Ground-state phase diagram of the Ising model on the layered tetragonal lattice

The infinite layered tetragonal lattice consists of the integer points (x, y, z), with metric R² = 2x² + 2y² + 3z². Each site has a spin σ = ±1, and H = Σ J σᵢσⱼ, counting each pair once, with couplings labelled by symmetry class.

class | R² | example | pairs per site
1 | 2 | (0,0,0) to (1,0,0) | 2
2 | 3 | (0,0,0) to (0,0,1) | 1
3 | 4 | (0,0,0) to (1,1,0) | 2
6 | 8 | (0,0,0) to (2,0,0) | 2

Bound the ground-state energy per site, E₀, for all real J₁, J₂, J₃ and J₆.

With spatial averages C = ⟨σᵢσⱼ⟩, the energy per site is E = 2J₁C₁ + J₂C₂ + 2J₃C₃ + 2J₆C₆. An inequality that holds in every state of a small cluster can be averaged over all the cluster's symmetry images. That makes it a linear constraint on these moments in any configuration, periodic or not. Below, a, b, c, … are the values on a cluster's sites, in order, and brackets give the classes of their pairs.

On the straight row a (0,0,0), b (1,0,0), c (2,0,0) [ab, bc in class 1; ac in 6], ⟨(a−b+c)²⟩ = 3 − 4C₁ + 2C₆ ≥ 1, as the sum is odd, so L₁ = 1 − 2C₁ + C₆ ≥ 0.
On the right triangle a (0,0,0), b (1,0,0), c (0,1,0) [ab, ac in 1; bc in 3], (b+c−a)² ≥ 1 gives L₂ = 1 − 2C₁ + C₃ ≥ 0.
On (0,0,0), (2,0,0), (1,1,0) [ac, bc in 3; ab in 6], (a+b−c)² ≥ 1 gives L₃ = 1 − 2C₃ + C₆ ≥ 0.
On the sites of L₁, (a+b+c)² ≥ 1 gives L₄ = 1 + 2C₁ + C₆ ≥ 0.
On the sites of L₂, (a+b+c)² ≥ 1 gives L₅ = 1 + 2C₁ + C₃ ≥ 0.
On the centred square a (0,−1,0), b (−1,0,0), c (0,0,0), d (1,0,0), e (0,1,0) [ac, bc, cd, ce in 1; ab, ad, be, de in 3; ae, bd in 6], ⟨(a+b−c+d+e)²⟩ = 5 − 8C₁ + 8C₃ + 4C₆ ≥ 1, so L₆ = 1 − 2C₁ + 2C₃ + C₆ ≥ 0.
On the sites of L₆, ⟨(a+b+c+d+e)²⟩ = 5 + 8C₁ + 8C₃ + 4C₆ ≥ 1, so L₇ = 1 + 2C₁ + 2C₃ + C₆ ≥ 0.

These, with the obvious 1 + C₂ ≥ 0, 1 − C₂ ≥ 0 and 1 − C₆ ≥ 0, enclose a polytope with 12 vertices. As E is linear, its least value at a vertex bounds E₀ from below.

vertex | k with Lₖ = 0 | C₁ | C₂ | C₃ | C₆ | E
I | 1, 2, 3 | 1 | 1 | 1 | 1 | 2J₁ + J₂ + 2J₃ + 2J₆
II | 1, 2, 3 | 1 | −1 | 1 | 1 | 2J₁ − J₂ + 2J₃ + 2J₆
III | 2, 5, 6, 7 | 0 | 1 | −1 | 1 | J₂ − 2J₃ + 2J₆
IV | 2, 5, 6, 7 | 0 | −1 | −1 | 1 | 2J₆ − J₂ − 2J₃
V | 3, 4, 5 | −1 | 1 | 1 | 1 | J₂ + 2J₃ + 2J₆ − 2J₁
VI | 3, 4, 5 | −1 | −1 | 1 | 1 | 2J₃ + 2J₆ − 2J₁ − J₂
VII | 1, 2, 6 | 1/2 | 1 | 0 | 0 | J₁ + J₂
VIII | 1, 2, 6 | 1/2 | −1 | 0 | 0 | J₁ − J₂
IX | 1, 3, 4, 6, 7 | 0 | 1 | 0 | −1 | J₂ − 2J₆
X | 1, 3, 4, 6, 7 | 0 | −1 | 0 | −1 | −J₂ − 2J₆
XI | 4, 5, 7 | −1/2 | 1 | 0 | 0 | J₂ − J₁
XII | 4, 5, 7 | −1/2 | −1 | 0 | 0 | −J₁ − J₂

Periodic structures realize these:
I: σ = +1 everywhere.
II: σ = −1 only where z ≡ 0 mod 2 (2-site cell).
III: σ = −1 only where y ≡ 0 mod 2 (2-site cell).
IV: σ = −1 only where y + z ≡ 0 mod 2 (2-site cell).
V: σ = −1 only where x + y ≡ 0 mod 2 (2-site cell).
VI: σ = −1 only where x + y + z ≡ 0 mod 2 (2-site cell).
VII: σ = −1 only where y ≡ 0, 1 mod 4 (4-site cell).
VIII: σ = −1 only where y + 2z ≡ 0, 1 mod 4 (4-site cell).
IX: σ = −1 only where x − y ≡ 0, 1 mod 4 (4-site cell).
X: σ = −1 only where x − y + 2z ≡ 0, 1 mod 4 (4-site cell).
XI: σ = −1 only where 2x + y ≡ 0, 1 mod 4 (4-site cell).
XII: σ = −1 only where 2x + y + 2z ≡ 0, 1 mod 4 (4-site cell).

As all 12 are realized, the bound is always exact. A realized vertex is a ground state wherever no adjacent vertex (in brackets) is lower, for example:
X: J₁ + J₃ + 2J₆ ≥ 0 (II), 2J₆ ≥ J₃ (IV), J₃ + 2J₆ ≥ J₁ (VI), J₁ + 2J₆ ≥ 0 (VIII), J₂ ≥ 0 (IX), 2J₆ ≥ J₁ (XII).
XI: J₁ + 2J₆ ≥ 2J₃ (III), 2J₃ + 2J₆ ≥ J₁ (V), J₁ ≥ 2J₆ (IX), J₂ ≤ 0 (XII).
XII: J₁ + 2J₆ ≥ 2J₃ (IV), 2J₃ + 2J₆ ≥ J₁ (VI), J₁ ≥ 2J₆ (X), J₂ ≥ 0 (XI).

The last table starts from the box in which each moment has its own range, and admits the Lₖ by cluster size. It counts the region's vertices and those that a structure realizes. The searches whose results were kept took 0.8 s.

inequalities | vertices | realized | relative volume
none | 16 | 4 | 4.80
up to 3 sites | 10 | 8 | 1.20
up to 5 sites | 12 | 12 | 1.00